A renormalized lower bound for the antiferromagnetic Ising chain in a tilted field

Each site n ∈ ℤ has a spin ½, with Pauli matrices Xₙ, Yₙ, Zₙ, and

H = Σₙ [XₙXₙ₊₁ − Zₙ − Xₙ].

Bound the ground-state energy per site, e, by consistent marginals that a matrix-product tensor compresses.

Bounds are rounded outwards (lower ones down, upper ones up). Gaps come from the printed numbers.

Take the matrix-product state with A(↑) = [[25, 1], [−1, −12]] and A(↓) = [[3, −12], [12, 1]]. On the entries 11, 12, 22 of a symmetric M, its transfer map M → ΣAMAᵀ is [[634, −22, 145], [11, −442, −24], [145, 48, 145]], with leading eigenvalue 673.73. Contracting with the left and right fixed points [[0.785, −0.003], [−0.003, 0.215]] and [[0.785, 0.003], [0.003, 0.215]] (shown rounded) gives ⟨XₙXₙ₊₁⟩ = −0.42213, ⟨Zₙ⟩ = 0.75805 and ⟨Xₙ⟩ = 0.17899, so e ≤ −1.3591. Bond dimension χ = 16 gives e ≤ −1.360716. The best product state found has −1.309017, which puts the correlation energy at about 0.051699. Gaps to −1.360716, in brackets below, are fractions of that.

Minimizing the energy over density matrices of a window whose left and right marginals agree gives e ≥ −1.482 on 2 sites (235%), −1.409 on 3 (93%), −1.384 on 4 (45%), −1.373 on 5 (24%), −1.3687 on 6 (15%) and −1.3652 on 7 (8.7%), the last in 2 s.

Beyond six sites, keep only ω = (1⊗W⊗1)ρ(1⊗W⊗1)ᵀ, of side 4χ², where W sends the inner spins to the product of their matrices: ↑↑ → [[624, 13], [−13, 143]], ↑↓ → [[87, −299], [−147, 0]], ↓↑ → [[87, 147], [299, 0]], ↓↓ → [[−135, −48], [48, −143]], and so on. If R and L multiply in one more spin's matrix on the right and on the left, the next length's ω′ ⪰ 0 has tr_right ω′ = (1⊗R)ω(1⊗R)ᵀ and tr_left ω′ = (L⊗1)ω(L⊗1)ᵀ. The true state meets all these conditions whatever the tensor, so each entry below is a lower bound on e. A column ends when it stalls, closes the gap or reaches a preset length.

sites | side of ρ | the tensor above | a χ = 3 tensor with energy −1.36060 | a χ = 4 tensor with energy −1.360713
8 | 256 | −1.3641 (6.5%), 0.2 s | −1.3641 (6.5%), 0.6 s | −1.3641 (6.5%), 4 s
12 | 4096 | −1.36161 (1.7%), 0.3 s | −1.36154 (1.6%), 2 s | −1.36154 (1.6%), 11 s
16 | 65536 | −1.36111 (0.76%), 0.5 s | −1.36096 (0.47%), 2 s | −1.36096 (0.47%), 20 s
24 | 2²⁴ | −1.36098 (0.51%), 0.8 s | −1.360748 (0.062%), 4 s | −1.360744 (0.054%), 40 s
32 | 2³² | −1.36097 (0.49%), 1 s | −1.360727 (0.021%), 7 s | not run

Compression leaves a gap of 0.000011 at best in this table, 408 times smaller than the 0.004484 of seven full sites. A random χ = 2 tensor gives −1.3625 (3.5%) on 12 sites. Altogether −1.360727 ≤ e ≤ −1.360716. The lower bound comes from the table's entry for 32 sites and χ = 3, and the upper from the state with χ = 16, by separate certificates that are not printed.

uncertified mean | optimum on 32 sites, χ = 3 | a trial state of large χ
XₙXₙ₊₁ | −0.3960 | −0.3958
Zₙ | 0.7667 | 0.7669
Xₙ | 0.1980 | 0.1981